Five strictly correlated electrons in a harmonic wire

On a continuous line, ρ is the density of oscillator levels of unit length, occupied by 2 in n = 0, 1 in n = 2, 1 in n = 3 and 1 in n = 4. Pairs at distance d repel with w = 1/d − 1/√(d² + 16). V is the least mean repulsion of any plan, a joint distribution of the five positions with density ρ.

Bounds on the repulsion are rounded outwards (lower ones down, upper ones up), but the terms of a sum to the nearest. Gaps come from the printed numbers.

Let N(x) be the mean number to the left of x. For falling, convex w, Seidl's plan is optimal (Colombo, De Pascale and Di Marino): draw t uniformly from (0, 1), and put the electrons where N(x) = t, t + 1, t + 2, t + 3 and t + 4. It keeps the count in every interval as steady as whole numbers allow. Here the electrons' territories meet at x = −1.43, −0.33, 0.33 and 1.43.

To bound its energy, cut t into K equal slices. Since w is convex, a pair's mean repulsion in a slice is at least w at its mean distance (Jensen), and at most the chord of w there, drawn across all distances that the positions' ranges allow (w at the least, if they are unbounded). For K = 5, with the chords from unrounded positions:
t | ranges of the positions | mean positions | repulsion ≥ | ≤
0 to 0.2 | −∞ to −2.58, −1.43 to −1.13, −0.33 to −0.19, 0.33 to 0.48, 1.43 to 1.74 | −2.882, −1.276, −0.256, 0.402, 1.589 | 0.391 + 0.172 + 0.111 + 0.057 + 0.738 + 0.365 + 0.146 + 1.273 + 0.315 + 0.603 ≥ 4.17 | 4.70
0.2 to 0.4 | −2.58 to −2.27, −1.13 to −0.88, −0.19 to −0.06, 0.48 to 0.67, 1.74 to 2.02 | −2.419, −1.003, −0.125, 0.571, 1.884 | 0.471 + 0.219 + 0.134 + 0.062 + 0.895 + 0.403 + 0.144 + 1.190 + 0.274 + 0.524 ≥ 4.31 | 4.53
0.4 to 0.6 | −2.27 to −2.02, −0.88 to −0.67, −0.06 to 0.06, 0.67 to 0.88, 2.02 to 2.27 | −2.15, −0.77, 0.00, 0.77, 2.15 | 0.488 + 0.245 + 0.141 + 0.062 + 1.053 + 0.416 + 0.141 + 1.053 + 0.245 + 0.488 ≥ 4.33 | 4.54
0.6 to 0.8 | −2.02 to −1.74, −0.67 to −0.48, 0.06 to 0.19, 0.88 to 1.13, 2.27 to 2.58 | −1.884, −0.571, 0.125, 1.003, 2.419 | 0.524 + 0.274 + 0.144 + 0.062 + 1.190 + 0.403 + 0.134 + 0.895 + 0.219 + 0.471 ≥ 4.31 | 4.53
0.8 to 1 | −1.74 to −1.43, −0.48 to −0.33, 0.19 to 0.33, 1.13 to 1.43, 2.58 to ∞ | −1.589, −0.402, 0.256, 1.276, 2.882 | 0.603 + 0.315 + 0.146 + 0.057 + 1.273 + 0.365 + 0.111 + 0.738 + 0.172 + 0.391 ≥ 4.17 | 4.70

Averaging over the slices, with the last upper bound standing for V in gap/V:
K | V ≥ | V ≤ | gap/V | time
1 | 4.16 | no bound | – | 0.03 s
2 | 4.23 | 6.55 | 54% | 0.04 s
5 | 4.258 | 4.600 | 8.0% | 0.1 s
20 | 4.2688 | 4.2956 | 0.63% | 0.4 s
100 | 4.26974 | 4.27176 | 0.047% | 3 s
500 | 4.269841 | 4.270055 | 0.0050% | 11 s

The dual certificate is the Kantorovich potential u, whose slope at x is the leftward force from the other electrons when one is at x. With u(−∞) = 0, uncertified and from unrounded positions:
x | ρ | N(x) | the others | u′ | u
−3 | 0.20 | 0.052 | −1.3, −0.3, 0.4, 1.5 | 0.55 | 0.73
−2.5 | 0.60 | 0.246 | −1.1, −0.2, 0.5, 1.8 | 0.75 | 1.06
−2 | 0.77 | 0.614 | −0.7, 0.1, 0.9, 2.3 | 0.87 | 1.46
−1.5 | 0.62 | 0.956 | −0.4, 0.3, 1.4, 3.0 | 1.17 | 1.96
−1 | 0.80 | 1.301 | −2.4, −0.1, 0.6, 1.9 | 1.29 | 2.50
−0.5 | 1.2 | 1.779 | −1.8, 0.2, 1.1, 2.5 | 2.04 | 3.34
0 | 1.6 | 2.500 | −2.1, −0.8, 0.8, 2.1 | 0.00 | 4.02
0.5 | 1.2 | 3.221 | −2.5, −1.1, −0.2, 1.8 | −2.04 | 3.34
1 | 0.80 | 3.699 | −1.9, −0.6, 0.1, 2.4 | −1.29 | 2.50
1.5 | 0.62 | 4.044 | −3.0, −1.4, −0.3, 0.4 | −1.17 | 1.96
2 | 0.77 | 4.386 | −2.3, −0.9, −0.1, 0.7 | −0.87 | 1.46
2.5 | 0.60 | 4.754 | −1.8, −0.5, 0.2, 1.1 | −0.75 | 1.06
3 | 0.20 | 4.948 | −1.5, −0.4, 0.3, 1.3 | −0.55 | 0.73